Grand potential of free fermions on a three-dimensional net with coordination 5 at T = 1/2

The infinite net has sites A, B, C and D in each cell (r₁,r₂,r₃). The bonds are A–B, A–B(−1,0,0), A–C, A–D, A–D(0,1,−1), B–B(0,0,1), B–C, C–C(0,0,1), C–D, D–D(0,0,1) and their translates, where a bare letter means cell 0. Spinless fermions hop with the one-particle matrix h, whose elements are −1 on every bond, with site energies 0 on A, B, D and 2 on C measured from the chemical potential. With Boltzmann's constant 1, bound W = 1/4 − T ln 2 − Ω, where Ω is the grand potential per site.

Bounds are rounded outwards (lower ones down, upper ones up), and the gaps between them come from the printed numbers.

Over h's eigenvalues ε, Ω = ⟨ε⟩/2 − T⟨ln 2cosh(ε/2T)⟩. So W is the mean of g(x) = (1/2) ln cosh(√x) over the spectrum of x = h². As a sum of T ln(1 + x/ν²) over Matsubara frequencies ν, g has derivatives of alternating sign. The absolute entries of h map the site weights (1, 1, 2, 1) to (6, 6, 11, 6), at most 6 times as much, so x ≤ 36.

Summing the squares in a row of hᵏ gives the diagonal of h²ᵏ.
At A, h²: 5×1² = 5; h⁴: 5² + 18×1² = 43; h⁶: 3×9² + 2×8² + 2×5² + 11×2² + 36×1² = 501; h⁸: 43² + 2×19² + 6×18² + 2×16² + 4×15² + 4×12² + 6×5² + 6×4² + 10×3² + 41×2² + 34×1² = 7037.
At B and D, h²: 5×1² = 5; h⁴: 5² + 3×2² + 14×1² = 51; h⁶: 14² + 2×10² + 9² + 8² + 2×5² + 2×4² + 2×3² + 15×2² + 18×1² = 719; h⁸: 51² + 2×42² + 34² + 28² + 2×18² + 3×16² + 4×15² + 4×14² + 4×9² + 2×5² + 2×4² + 30×3² + 22×2² + 22×1² = 11955.
At C, h²: 2² + 5×1² = 9; h⁴: 9² + 2×4² + 4×2² + 10×1² = 139; h⁶: 28² + 2×23² + 2×14² + 9² + 2×6² + 4×4² + 4×3² + 8×2² + 18×1² = 2537; h⁸: 139² + 2×88² + 2×43² + 4×42² + 2×28² + 2×19² + 2×18² + 2×15² + 4×9² + 2×8² + 8×4² + 28×3² + 7×2² + 22×1² = 49833.

For k = 0, 1, …, the moments mₖ = ⟨xᵏ⟩ begin 1, 6, 71, 1119, 20195, 391566, 7921868, 164730719. The means of (36 − x)xᵏ begin 30, 145, 1437, 20089, 335454, 6174508.

A Gauss, Radau or Lobatto rule replaces the spectrum by a few weighted nodes with the same moments up to order K, fixing none, one or both ends of x's range as nodes. The others are the roots of a polynomial that is orthogonal under the weight which vanishes at those ends. The rule integrates a Hermite interpolant of g, whose remainder has one sign, so rules with a node at 0 give lower bounds and the others upper bounds.
K = 1: Lobatto gives (5/6) g(0) + (1/6) g(36), so W ≥ 0.442.
   Gauss gives g(6), so W ≤ 0.882.
K = 2: Radau gives (35/71) g(0) + (36/71) g(71/6), so W ≥ 0.696.
   Radau gives (180/187) g(29/6) + (7/187) g(36) ≈ 0.7304 + 0.0993, so W ≤ 0.830.
K = 3: Lobatto gives 0.4269 g(0) + 0.5608 g(1437/145) + 0.01228 g(36) ≈ 0 + 0.6889 + 0.0326, so W ≥ 0.721.
   Gauss, from the roots of 5x² − 99x + 239, gives 0.7752 g((99 − √5021)/10) + 0.2248 g((99 + √5021)/10) ≈ 0.3948 + 0.3854, so W ≤ 0.781.
K = 4: Radau, from the roots of 1673x² − 41721x + 181684, gives 0.2760 g(0) + 0.58312 g(5.6223) + 0.1409 g(19.32) ≈ 0 + 0.4918 + 0.2608, so W ≥ 0.752.
   Radau, from the roots of 22085x² − 394305x + 847936, gives 0.7330 g(2.501) + 0.2637 g(15.35) + 0.003283 g(36) ≈ 0.341 + 0.425 + 0.009, so W ≤ 0.775.
K = 5: Lobatto, from the roots of 847936x² − 19772937x + 78479477, gives 0.2498 g(0) + 0.5849 g(5.072) + 0.16438 g(18.247) + 0.0009450 g(36) ≈ 0 + 0.4591 + 0.2941 + 0.0025, so W ≥ 0.755.
   Gauss, from the roots of 3857x³ − 121674x² + 923539x − 1218363, gives 0.57043 g(1.6653) + 0.3329 g(9.150) + 0.09667 g(20.73) ≈ 0.1912 + 0.3885 + 0.1866, so W ≤ 0.767.

Gaps are relative to the last row's midpoint, W ≈ 0.763, and some odd K are skipped.
K | W ≥ | W ≤ | gap/W
6 | 0.7608 | 0.7653 | 0.59%
7 | 0.7613 | 0.7635 | 0.29%
8 | 0.76219 | 0.76319 | 0.13%
10 | 0.76249 | 0.76272 | 0.030%
12 | 0.762565 | 0.762620 | 0.0072%
14 | 0.762582 | 0.762596 | 0.0018%
These rules and 14 exact moments took 0.6 s. The high-temperature series begins 3/2 − 71/24 + 373/30 − 9809/144 ≈ −57.14, with growing terms. At K = 8, knowing only x ≤ 72 gives W ≤ 0.76331, and having no ceiling W ≤ 0.76343, which multiply the gap by 1.1 and 1.2.

The derivatives of ½√x tanh(√x/2T) and of √x alternate too. At K = 14, the first gives the energy −0.77331 ≤ ⟨H − μN⟩ ≤ −0.77318 per site, hence for the entropy s = (⟨H − μN⟩ − Ω)/T, 0.17169 ≤ s ≤ 0.17198. The second gives −0.826 ≤ Ω ≤ −0.815 at T = 0.